Keeping one direction of a positive remainder for a well between two plateaus

(a) A particle on the line has H = −d²/dx² + V with V = 12 tanh⁴x + (1/2) tanh³x (ħ²/2m = 1). E₀ is its lowest energy. Compare V with a solvable potential, then improve that bound by the Cauchy–Schwarz inequality.
(b) As in (a), with V = 12 tanh⁴x + 9 tanh³x.

Bounds are rounded outwards (lower ones down, upper ones up). Percentages come from the rounded numbers as printed.

(a) Put t = tanh x ∈ (−1, 1), so that t′ = 1 − t² and V = 12t⁴ + t³/2, which tends to 23/2 on the left and 25/2 on the right.

With the Rosen–Morse potential V₀ = 35t²/4, H₀ has levels eₙ = 35/4 − (5/2 − n)² while 5/2 − n > 0, and a continuum from 35/4. It has φ = (sech x)^(5/2) at energy e₀ = 5/2 and a gap Δ = 4 above it. The remainder P = V − V₀ + 7/4 is nonnegative,
  V − V₀ + 7/4 = 12t⁴ + t³/2 − 35t²/4 + 7/4 = 12(t² + t/48 − 3/8)² + (47/192)(t + 18/47)² + 5/188 ≥ 0
and dropping it gives E₀ ≥ 5/2 − 7/4 = 3/4.

Keep instead P ≥ |Pφ⟩⟨Pφ|/⟨P⟩ and H₀ ≥ e₀ + Δ(1 − |φ⟩⟨φ|). Their sum exceeds e₀ by at least the lower eigenvalue δ of a 2 × 2 matrix on the span of φ and Pφ, with trace Δ + ⟨P²⟩/⟨P⟩ and determinant Δ⟨P⟩. Averaging over the normalized φ², (n + 5)⟨tⁿ⁺¹⟩ = n⟨tⁿ⁻¹⟩, so ⟨t²⟩ = 1/6, ⟨t³⟩ = 0, ⟨t⁴⟩ = 1/16, ⟨t⁵⟩ = 0, ⟨t⁶⟩ = 1/32, ⟨t⁷⟩ = 0 and ⟨t⁸⟩ = 7/384. Then
  ⟨P⟩ = ⟨12t⁴ + t³/2 − 35t²/4 + 7/4⟩ = 3/4 − 35/24 + 7/4 = 25/24
  ⟨P²⟩ = ⟨144t⁸ + 12t⁷ − 839t⁶/4 − 35t⁵/4 + 1897t⁴/16 + 7t³/4 − 245t²/8 + 49/16⟩ = 21/8 − 839/128 + 1897/256 − 245/48 + 49/16 = 1105/768
  trace = 4 + (1105/768)/(25/24) = 861/160 and determinant = 25/6
so E₀ ≥ 3/4 + δ = 3/4 + 861/320 − √((861/320)² − 25/6) > 1.687. From above, φ itself gives E₀ ≤ 3/4 + 25/24 = 43/24 < 1.792.

So 1.687 ≤ E₀ ≤ 1.792, a gap of 5.9% of the zero-point energy. Numerically (uncertified) E₀ ≈ 1.7691. On the same scale the lower bounds 0.750 and 1.687 miss it by 58% and 4.6%, and the upper by 1.3%. The projection recovers 92% of what dropping P lost.

(b) Put t = tanh x ∈ (−1, 1), so that t′ = 1 − t² and V = 12t⁴ + 9t³, which tends to 3 on the left and 21 on the right.

With the Rosen–Morse potential V₀ = 6t² + 2t, H₀ has levels eₙ = 6 − (2 − n)² − 1/(2 − n)² while 2 − n > 1, and a continuum from 4. It has φ = e^(−x/2) sech²x at energy e₀ = 7/4 and a gap Δ = 9/4 above it. The remainder P = V − V₀ + 2 is nonnegative,
  V − V₀ + 2 = 12t⁴ + 9t³ − 6t² − 2t + 2 = 12(t² + 3t/8 − 7/20)² + (57/80)(t + 46/57)² + 94/1425 ≥ 0
and dropping it gives E₀ ≥ 7/4 − 2 = −1/4.

Averaging over the normalized φ², (n + 4)⟨tⁿ⁺¹⟩ = n⟨tⁿ⁻¹⟩ − ⟨tⁿ⟩, so ⟨t⟩ = −1/4, ⟨t²⟩ = 1/4, ⟨t³⟩ = −1/8, ⟨t⁴⟩ = 1/8, ⟨t⁵⟩ = −5/64, ⟨t⁶⟩ = 5/64, ⟨t⁷⟩ = −7/128 and ⟨t⁸⟩ = 7/128. Then
  ⟨P⟩ = ⟨12t⁴ + 9t³ − 6t² − 2t + 2⟩ = 3/2 − 9/8 − 3/2 + 1/2 + 2 = 11/8
  ⟨P²⟩ = ⟨144t⁸ + 216t⁷ − 63t⁶ − 156t⁵ + 48t⁴ + 60t³ − 20t² − 8t + 4⟩ = 63/8 − 189/16 − 315/64 + 195/16 + 6 − 15/2 − 5 + 2 + 4 = 181/64
  trace = 9/4 + (181/64)/(11/8) = 379/88 and determinant = 99/32
so E₀ ≥ −1/4 + δ = −1/4 + 379/176 − √((379/176)² − 99/32) > 0.661. From above, φ itself gives E₀ ≤ −1/4 + 11/8 = 9/8 = 1.125.

Take ψ = φ = e^(−x) sech²x, so that ψ′/φ = −2t − 1. Averaging over the normalized φ², (n + 4)⟨tⁿ⁺¹⟩ = n⟨tⁿ⁻¹⟩ − 2⟨tⁿ⟩, so ⟨t⟩ = −1/2, ⟨t²⟩ = 2/5, ⟨t³⟩ = −3/10 and ⟨t⁴⟩ = 9/35. Then
  kinetic = ⟨4t² + 4t + 1⟩ = 8/5 − 2 + 1 = 3/5
  potential = ⟨12t⁴ + 9t³⟩ = 108/35 − 27/10 = 27/70
and E₀ ≤ 3/5 + 27/70 = 69/70 < 0.986.

So 0.661 ≤ E₀ ≤ 0.986, a gap of 24% of the zero-point energy (1.35). Numerically (uncertified) E₀ ≈ 0.9494. On the same scale the lower bounds −0.250 and 0.661 miss it by 89% and 21%, and the upper bounds 1.125 and 0.986 by 13% and 2.7%. The projection recovers 76% of what dropping P lost.